Weighted clusters for the spin-1/2 Heisenberg model in a field on the frustrated bilayer honeycomb lattice, J = (0.8, 1, 0.5), h = 0.6

Spins 1/2 sit on the infinite frustrated bilayer honeycomb lattice. Its 2D cell has four sites (A1 to A4), and A4(−1,0) is A4 shifted by (−1,0) cells. Each cell's 14 bonds form three symmetry classes:
class 1, J₁ = 0.8: A1–A4, A1–A4(−1,0), A1–A4(0,−1), A2–A3, A2–A3(1,0), A2–A3(0,1) (in a layer, making separate nets)
class 2, J₂ = 1: A1–A3, A2–A4 (rungs, making dimers)
class 3, J₃ = 0.5: A1–A2, A1–A2(−1,0), A1–A2(0,−1), A3–A4, A3–A4(−1,0), A3–A4(0,−1) (diagonals between the layers, making separate nets)
H = Σ J Sᵢ·Sⱼ − h Σ Sᶻᵢ counts each bond once, with h = 0.6 and ħ = 1. Bound the ground-state energy per site, e.

Bounds are rounded outwards (lower ones down, upper ones up), and a tiny safety margin can shift even round values. Unless stated otherwise, gaps and percentages come from the printed numbers.

Let c₁, c₂, c₃ be the means of ⟨S·S⟩ over each class and m that of ⟨Sᶻ⟩ over the sites. Then e = 1.2 c₁ + 0.5 c₂ + 0.75 c₃ − 0.6 m. Let each bond take the field (6/49)|J| from each end. One bond splits by its total Sᶻ, with levels −0.6, 0.2, 5/49, 73/245 in class 1; −0.75, 0.25, 25/196, 73/196 in class 2; −0.375, 0.125, 25/392, 73/392 in class 3. Term by term, e ≥ −(3/2) × 0.6 − (1/2) × 0.75 − (3/2) × 0.375 = −1.8375.

Any state bounds e from above. These repeat a unit along the given cell vectors, perhaps with commuting or disjoint gates on top, so that interval arithmetic can evaluate them on the infinite lattice.
optimized unit | repeated by | e ≤
four unentangled spins | (1,0) (0,1) | −0.3855
four spins with 14 commuting gates exp(−iθSᶻSᶻ), one a bond, in local axes | (1,0) (0,1) | −0.4822
one 12-site cluster | (1,1) (1,−2) | −0.4591
one 12-site cluster joined by three 4-site gates | (1,1) (1,−2) | −0.4943

For Anderson's cluster bound, spread one cell's total couplings, 4.8 for c₁, 2 for c₂, 3 for c₃ and −2.4 for m, over the matching terms in a cluster, to make an operator W. Averaged over its symmetry copies, ⟨W⟩ = 4e in the ground state, so e ≥ λ/4 for its lowest eigenvalue λ. The weights can be tuned, and other terms added with weights that cancel over equivalent places, since neither changes that average. These are six of 45 clusters tried with tuned weights, each the best trade-off of bound and simplicity in its size range, except II, picked as a weaker contrast:
I, a triangle with two of its nine neighbours: A1, A2, A3, A3(1,0), A3(0,1)
II, A1 with four of its seven neighbours: A1, A3, A4, A4(−1,0), A4(0,−1)
III, A1 with six of its seven neighbours: A1, A4, A3, A4(−1,0), A4(0,−1), A2(−1,0), A2(0,−1)
IV, a class-2 bond with its six neighbours: A1, A3, A2, A4, A2(−1,0), A2(0,−1), A4(−1,0), A4(0,−1)
V, a tetrahedron with its eight neighbours: A1, A2, A3, A4, A1(1,0), A1(0,1), A2(−1,0), A2(0,−1), A3(1,0), A3(0,1), A4(−1,0), A4(0,−1)
VI, a triangle with its nine neighbours and two further sites: A1, A2, A3, A4, A2(−1,0), A2(0,−1), A4(−1,0), A4(0,−1), A3(1,0), A3(0,1), A1(1,0), A1(0,1), A3(−1,0), A3(0,−1)

The table has certified lower bounds on e, with the number of free weights in brackets. The gap is from a row's best bound to the best trial state's energy, relative to that energy's magnitude, 0.4943.
cluster | sites | bonds by class | equal weights | tuned weights | added pair terms | added three-site terms | gap | seconds
I | 5 | 3+1+1 | −0.8841 | −0.6983 (4) | −0.6876 (8) | −0.6804 (13) | 38% | 0.3
II | 5 | 3+1+3 | −0.7476 | −0.7026 (2) | none free | none free | 42% | 0.3
III | 7 | 5+3+5 | −0.7057 | −0.5780 (9) | −0.5749 (25) | −0.5688 (80) | 15% | 1
IV | 8 | 6+4+6 | −0.6897 | −0.5589 (2) | −0.5564 (4) | −0.5547 (8) | 12% | 1
V | 12 | 10+6+10 | −0.6091 | −0.5489 (4) | −0.5454 (14) | −0.5401 (51) | 9.3% | 15
VI | 14 | 12+6+12 | −0.6170 | −0.5455 (23) | −0.5352 (99)* | not run | 8.3% | 76
A * marks a search that stopped early. On VI, tuned weights close 58% of the gap from −0.6170 and added pair terms 8.4%.

Number the sites of V from 1 to 12. Each row's terms share its weight evenly.
for | terms | equal weight | mean in a ground state of that W | tuned weight
c₁ | 1–4, 2–3 | 0.96 | −0.196 | 1.61
c₁ | 1–11, 1–12, 2–9, 2–10, 3–7, 3–8, 4–5, 4–6 | 3.84 | −0.430 | 3.19
c₂ | 1–3, 2–4 | 2/3 | 0.188 | 0.93
c₂ | 5–9, 6–10, 7–11, 8–12 | 4/3 | 0.210 | 1.07
c₃ | 1–2, 3–4 | 0.6 | −0.150 | 1
c₃ | 1–7, 1–8, 2–5, 2–6, 3–11, 3–12, 4–9, 4–10 | 2.4 | −0.213 | 2
m | 1, 2, 3, 4 | −0.8 | −0.112 | −1.7
m | 5, 6, 7, 8, 9, 10, 11, 12 | −1.6 | 0.306 | −0.7
Equal weights let c₁ be −0.430 on 1–11 but −0.196 on the equivalent 1–4. Tuning gives these two terms the weights 0.40 and 0.81, and both means become −0.371 in a mixture of the tuned W's lowest states. For total Sᶻ = −2, −1, 0, 1, 2, W's lowest levels are −1.9170, −2.0935, −2.1957, −2.1956, −2.1383, and no other sector goes below the least of them. With these rounded weights, interval Cholesky factorization proves W ≥ −2.1957, so e ≥ −0.5490. The table's −0.5489 comes from a separate certificate, with the weights tuned to seven decimals.

That optimum still tells apart operators that the lattice makes equivalent. Added terms equalize the sets (a), (b) and (c) in turn, each the best of up to four tried, using three of the ten further free weights.
set | added terms | mean just before its turn | weight
(a) | SˣSˣ + SʸSʸ on 1–5, 1–6, 2–7, 2–8, 3–9, 3–10, 4–11, 4–12 | 0.180 | −0.49
(a) | SˣSˣ + SʸSʸ on 5–6, 7–8, 9–10, 11–12 | 0.206 | 0.49
(b) | SˣSˣ + SʸSʸ on 1–9, 1–10, 2–11, 2–12, 3–5, 3–6, 4–7, 4–8 | 0.163 | −0.37
(b) | SˣSˣ + SʸSʸ on 5–10, 6–9, 7–12, 8–11 | 0.193 | 0.37
(c) | Sᶻ₁Sᶻ₅, Sᶻ₁Sᶻ₆, Sᶻ₃Sᶻ₉, Sᶻ₃Sᶻ₁₀, Sᶻ₂Sᶻ₇, Sᶻ₂Sᶻ₈, Sᶻ₄Sᶻ₁₁, Sᶻ₄Sᶻ₁₂ | 0.066 | −0.2
(c) | Sᶻ₅Sᶻ₆, Sᶻ₇Sᶻ₈, Sᶻ₉Sᶻ₁₀, Sᶻ₁₁Sᶻ₁₂ | 0.078 | 0.2
The eight earlier weights are now 1.58, 3.22, 1.08, 0.92, 0.99, 2.01, −1.56, −0.84. With this rounding, W ≥ −2.1876, so e ≥ −0.5469, a gain of 0.0021. With unrounded weights, the three steps bring 39.3%, 45.2% and 15.5% of the gain. The table's −0.5454 comes from a separate certificate, with all 14 free weights tuned to seven decimals.

The best lower bound is the table's entry for VI with added pair terms, whose certificate isn't printed. So −0.5352 ≤ e ≤ −0.4943, which is 0.1088 to 0.1497 below the unentangled state's −0.3855. Diagonalizing 16 sites with periods (2,−2) (1,1) gives an uncertified −0.5257.
uncertified mean | optimum of cluster VI | best trial state | difference × coefficient in e
c₁ | −0.3613 | −0.3321 | 0.0350
c₂ | 0.2142 | 0.2226 | 0.0042
c₃ | −0.2403 | −0.2288 | 0.0086
m | 0.0464 | 0.0592 | −0.0077
The last column adds up to 0.0401, which differs from cluster VI's gap of 0.0409 as its optimum's means are only approximate.

Retuning cluster V, without added terms, at other values of h gives these bounds, beside its uncertified means:
h | e ≥ | c₁ | c₂ | c₃ | m
0 | −0.5388 | −0.38 | 0.21 | −0.25 | 0.00
0.2 | −0.5389 | −0.38 | 0.21 | −0.25 | 0.003
0.4 | −0.5415 | −0.38 | 0.21 | −0.24 | 0.02
0.8 | −0.5616 | −0.36 | 0.21 | −0.23 | 0.08
1 | −0.5781 | −0.35 | 0.21 | −0.23 | 0.09
1.4 | −0.6220 | −0.32 | 0.21 | −0.20 | 0.14
Used as a trial state at another h, the original ground state has energy e + (−m)(h − 0.6), which can't be below that row's bound. Since e ≤ −0.4943, h = 1.4 gives m ≤ (−0.6220 + 0.4943)/(−0.8) ≤ 0.160 and h = 0 gives m ≥ (−0.5388 + 0.4943)/0.6 ≥ −0.075.